A two-dimensional donor in a disc with a magnetic field: local-energy bounds

In effective atomic units, H = ½(−i∇ + A)² − 2/r acts in the 2D continuum region r < 1.5, with ψ = 0 at r = 1.5. The vector potential A_φ = ½r describes a uniform field B = 1. States go as e^(imφ). Bound E, the lowest level with m = −1, from both sides. Levels are counted within that sector.

Bounds, including intermediate ones, are rounded outwards (lower ones down, upper ones up). Gaps and shortfalls come from the printed numbers.

Here ½(m/r + A_φ)² = 0.5/r² − 0.5 + 0.125r². The terms −0.5 + 0.125r² are at least −0.5. Removing the wall at r = 1.5 lowers every level, to the Coulomb level n = 1 + 1/2 = 3/2, so E ≥ −2²/(2·1.5²) − 0.5 ≥ −1.389. A share 0.52 of the kinetic energy holds −2/r above its level n = 3/2, −(8/9)/0.52. The other 0.48 sees the empty cavity, whose lowest level exceeds 3.262, so E ≥ 0.48·3.262 − (8/9)/0.52 − 0.5 ≥ −0.6437. The tangent 2/r ≤ (15/32)/r² + 32/15 turns the empty cavity's Bessel order 1 into 1/4. That function's first positive zero exceeds 2.78, so E ≥ 2.78²/4.5 − 32/15 − 0.5 ≥ −0.9160.

Put r = 1.5x and write the radial function as r f(x). On 0 < x < 1,
  Hf = [−64x f″ − 192f′ − (384 + 144x − 81x³)f]/(288x).
The boundary condition is f(1) = 0. If f > 0 inside, E lies between the extremes of the local energy e = Hf/f (Barta). For e to stay finite, f needs f′(0) = −2f(0) (the cusp) and f″(1) = −3f′(1).

Degree 3 allows:
  f = (1 − x)(7 − 7x + 2x²) = 7 − 14x + 9x² − 2x³,
  f′ = −14 + 18x − 6x²,
  f″ = 18 − 12x,
  288x·Hf = −240x + 480x² + 39x³ − 846x⁴ + 729x⁵ − 162x⁶,
  e = (−80 + 80x + 93x² − 189x³ + 54x⁴)/(672 − 672x + 192x²).
Expand both polynomials in x^j(1 − x)^(4 − j):
j | numerator | denominator | ratio
0 | −80 | 672 | −0.119
1 | −240 | 2016 | −0.119
2 | −147 | 2208 | −0.067
3 | −83 | 1056 | −0.079
4 | −42 | 192 | −0.219
The denominators are positive, so f has no other zero and e is a weighted mean of the ratios. Rows 4 and 2, rounded outwards, prove −0.219 ≤ E ≤ −0.066.

Degree 9 does better:
  f = (1 − x)(21229 − 21229x + 5878x² + 88x³ + 637x⁴ − 692x⁵ + 156x⁶ + 20x⁷ − 9x⁸) = 21229 − 42458x + 27107x² − 5790x³ + 549x⁴ − 1329x⁵ + 848x⁶ − 136x⁷ − 29x⁸ + 9x⁹,
  f′ = −42458 + 54214x − 17370x² + 2196x³ − 6645x⁴ + 5088x⁵ − 952x⁶ − 232x⁷ + 81x⁸,
  f″ = 54214 − 34740x + 6588x² − 26580x³ + 25440x⁴ − 5712x⁵ − 1624x⁶ + 648x⁷,
  288x·Hf = −631888x + 1263264x² − 803763x³ + 160806x⁴ + 21891x⁵ − 54894x⁶ + 123061x⁷ − 133953x⁸ + 69408x⁹ − 12312x¹⁰ − 2349x¹¹ + 729x¹²,
  e = (−631888 + 631376x − 172387x² − 11581x³ + 10310x⁴ − 44584x⁵ + 78477x⁶ − 55476x⁷ + 13932x⁸ + 1620x⁹ − 729x¹⁰)/(6113952 − 6113952x + 1692864x² + 25344x³ + 183456x⁴ − 199296x⁵ + 44928x⁶ + 5760x⁷ − 2592x⁸).
Expand both polynomials in x^j(1 − x)^(10 − j):
j | numerator | denominator | ratio
0 | −631888 | 6113952 | −0.1033518
1 | −5687504 | 55025568 | −0.1033611
2 | −22924963 | 221795136 | −0.1033610
3 | −54487701 | 527140224 | −0.1033647
4 | −84558489 | 818119008 | −0.1033572
5 | −89561997 | 866592000 | −0.1033497
6 | −65605322 | 634759776 | −0.1033546
7 | −32831191 | 317651328 | −0.1033561
8 | −10748285 | 104001120 | −0.1033478
9 | −2080755 | 20130336 | −0.1033641
10 | −180930 | 1750464 | −0.1033612
Rows 3 and 8, rounded outwards, prove −0.1033648 ≤ E ≤ −0.1033477. Subdivision sharpens that to −0.1033615 ≤ E ≤ −0.1033518, with e least near x = 0.98.

The next level in the sector is Δ ≈ 7.03 higher. Polynomials fitted to flatten e about a numerical solution's energy, checked exactly, give:
degree | lower | upper | gap/Δ | seconds
5 | −0.108 | −0.097 | 0.0016 | 0.008
7 | −0.10342 | −0.10330 | 1.7e-5 | 0.01
9 | −0.10335704 | −0.10335653 | 7.3e-8 | 0.01

At E ≈ −0.1034 the eigenfunction's series begins 1 − 2x + 1.28x² − 0.273x³ + 0.0260x⁴ − 0.0629x⁵, and f/21229 begins 1 − 2x + 1.28x² − 0.273x³ + 0.0259x⁴ − 0.0626x⁵. The printed f of degree 9 has ⟨r⟩ ≈ 0.7399, against 0.7399 for the eigenfunction (both uncertified). Its bounds are 1.4e-6 Δ apart, while its mean energy agrees with E to 1e-8 Δ. The comparison bounds fall short of the best upper bound by 0.18 Δ (free atom), 0.077 Δ (shared kinetic energy) and 0.12 Δ (inverse-square tangent).

The sector's lowest level of H + g/r is concave in g, with slope ⟨1/r⟩. Local-energy bounds put it above 0.0565 at g = 0.1, above −0.2649 at g = −0.1 and below −0.1033 at g = 0. The two chords give 1.598 ≤ ⟨1/r⟩ ≤ 1.616.